The best order of 8 unequal line charges in a linear harmonic trap

8 classical particles move on the x axis: 2 of kind A (charge q = 1, trap energy 0.5x²), 4 of kind B (charge q = 6, trap energy 0.5x²) and 2 of kind C (charge q = 9, trap energy 0.5x²). A pair at distance r adds −qq′ ln r. Find the order in the ground state, and enclose its energy E₀.

Bounds, including the cost of other orders, are rounded outwards (lower ones down, upper ones up), and the closest rival's energy down and its slack up. Percentages come from the printed bounds.

Clusters first. Write each trap energy as kx²/2. The k total 8, so Lagrange's identity bounds the trap energy below by Σ_pairs kk′r²/16, and each pair can be minimized alone.
pair | number | energy | best r | minimum
AA | 1 | (1/16)r² − ln r | 2.828 | −0.5397
AB | 8 | (1/16)r² − 6 ln r | 6.928 | −8.6136
AC | 4 | (1/16)r² − 9 ln r | 8.485 | −14.7450
BB | 6 | (1/16)r² − 36 ln r | 16.971 | −83.9333
BC | 8 | (1/16)r² − 54 ln r | 20.785 | −136.8475
CC | 1 | (1/16)r² − 81 ln r | 25.456 | −221.6926
So E₀ ≥ −1948.51. The sum of a triple's three such pair energies has the minimum (certified as below) AAB −17.420 (×4), AAC −29.683 (×2), BAB −100.766 (×12), BAC −159.050 (×16), CAC −248.344 (×2), BBB −239.323 (×4), BBC −345.152 (×12), CBC −484.176 (×4). Each pair lies in 6 triples, and dividing the total by 6 gives E₀ ≥ −1902.60. The 70 clusters of 4, divided by 15, give −1850.08. The 56 clusters of 5, divided by 20, give −1814.61.

In a fixed order each pair energy is convex in x′ − x, so it lies above its tangent at trial positions, a constant force qq′/r. The particles then decouple. With G the net force on one from the others, minimizing kx²/2 − Gx gives E ≥ E_trial − Σ (kx − G)²/(2k) for that whole order. Take CBBAABBC at −17.8, −8.9, −3.5, −0.5, 0.5, 3.5, 8.9, 17.8. For each later particle, a row gives the distance, the pair energy and the force on that particle.
C₁ | 8.9, −118.04677, 6.067416 | 14.3, −143.65402, 3.776224 | 17.3, −25.65636, 0.520231 | 18.3, −26.16211, 0.491803 | 21.3, −165.17018, 2.535211 | 26.7, −177.37183, 2.022472 | 35.6, −289.36, 2.275281
B₂ | 5.4, −60.71036, 6.666667 | 8.4, −12.76939, 0.714286 | 9.4, −13.44426, 0.638298 | 12.4, −90.63707, 2.903226 | 17.8, −103.65114, 2.022472 | 26.7, −177.37183, 2.022472
B₃ | 3, −6.59167, 2 | 4, −8.31777, 1.5 | 7, −70.05277, 5.142857 | 12.4, −90.63707, 2.903226 | 21.3, −165.17018, 2.535211
A₄ | 1, 0, 1 | 4, −8.31777, 1.5 | 9.4, −13.44426, 0.638298 | 18.3, −26.16211, 0.491803
A₅ | 3, −6.59167, 2 | 8.4, −12.76939, 0.714286 | 17.3, −25.65636, 0.520231
B₆ | 5.4, −60.71036, 6.666667 | 14.3, −143.65402, 3.776224
B₇ | 8.9, −118.04677, 6.067416
particle | G | kx | slack
C₁ | −17.688638 | −17.8 | 0.00620
B₂ | −8.900005 | −8.9 | 1.25×10⁻¹¹
B₃ | −3.638403 | −3.5 | 0.00958
A₄ | −0.395584 | −0.5 | 0.00545
A₅ | 0.395584 | 0.5 | 0.00545
B₆ | 3.638403 | 3.5 | 0.00958
B₇ | 8.900005 | 8.9 | 1.25×10⁻¹¹
C₈ | 17.688638 | 17.8 | 0.00620
The rows' pair energies sum to −945.42127 − 458.58405 − 340.76946 − 47.92414 − 45.01742 − 204.36438 − 118.04677, and the trap adds 408.55000. The minimum for CBBAABBC is therefore in [−1751.620, −1751.577].

trial for CBBAABBC | lower | upper | gap/(Σ_pairs qq′)
equal spacing 5.1 from −17.85, matched to the equilibrium | −1941 | −1651 | 36%
equilibrium rounded to 0.1 | −1751.620 | −1751.577 | 0.0053%
equilibrium rounded to 0.01 | −1751.58881 | −1751.58813 | 8.4×10⁻⁵%
equilibrium rounded to 0.001 | −1751.5882719 | −1751.5882671 | 5.9×10⁻⁷%
Here Σ_pairs qq′ = 814. Measured from the final upper bound, the cluster bounds leave 24%, 19%, 12% and 7.7%.

The closest rival, CBABABBC, taken at −17.5, −8.5, −3.6, −2, 0.6, 3.8, 9.1, 17.9, has the unbalanced forces 0.018, 0.06, −0.218, 0.301, 0.001, −0.067, 0.053, 0.052, so it can't go below its energy less its slack, −1743.565 − 0.077 = −1743.642. Certifying all 216 orders (up to reflection) at their equilibria, in interval arithmetic, took 0.4 s. The table has the lowest 14 and the highest two.
rank | order | spacings | E, at least
1 | CBBAABBC | 8.85, 5.38, 3.05, 0.95, 3.05, 5.38, 8.85 | −1751.5882685
2 | CBABABBC | 9.01, 4.84, 1.67, 2.57, 3.19, 5.32, 8.81 | −1743.58
3 | CBAABBBC | 9.11, 4.90, 0.86, 1.81, 4.71, 5.25, 8.75 | −1739.68
4 | CBABBABC | 8.97, 4.84, 1.61, 4.47, 1.61, 4.84, 8.97 | −1734.58
5 | CABBABBC | 9.69, 1.05, 4.45, 2.55, 3.25, 5.30, 8.78 | −1719.64
6 | CABABBBC | 9.78, 1.09, 3.53, 1.97, 4.72, 5.22, 8.72 | −1716.49
7 | BCBAABBC | 6.31, 6.95, 3.05, 0.96, 3.09, 5.38, 8.86 | −1713.21
8 | CABBBABC | 9.67, 1.02, 4.39, 4.51, 1.57, 4.86, 8.94 | −1709.99
9 | BBBAABCC | 5.97, 5.28, 3.36, 0.95, 2.76, 6.94, 9.24 | −1708.00
10 | BCABABBC | 6.42, 6.44, 1.70, 2.56, 3.23, 5.32, 8.81 | −1705.38
11 | BCBABABC | 6.26, 6.89, 3.20, 2.60, 1.66, 4.87, 9.01 | −1704.88
12 | BBBABACC | 5.93, 5.22, 3.47, 2.36, 1.87, 6.21, 9.37 | −1702.68
13 | BCAABBBC | 6.50, 6.51, 0.88, 1.84, 4.73, 5.25, 8.75 | −1701.72
14 | CAABBBBC | 10.25, 0.68, 1.13, 4.21, 4.72, 5.19, 8.69 | −1701.53
215 | ABBBCCBA | 0.63, 3.94, 4.48, 5.54, 6.69, 4.35, 0.60 | −1455.20
216 | ABBCCBBA | 0.62, 3.89, 5.17, 6.68, 5.17, 3.89, 0.62 | −1443.86
The first equilibrium's energy is at most −1751.5882684. So −1751.5882685 ≤ E₀ ≤ −1751.5882684, and the ground state is CBBAABBC. Any inequivalent order costs at least 8.0 more, about 0.98% of Σ_pairs qq′.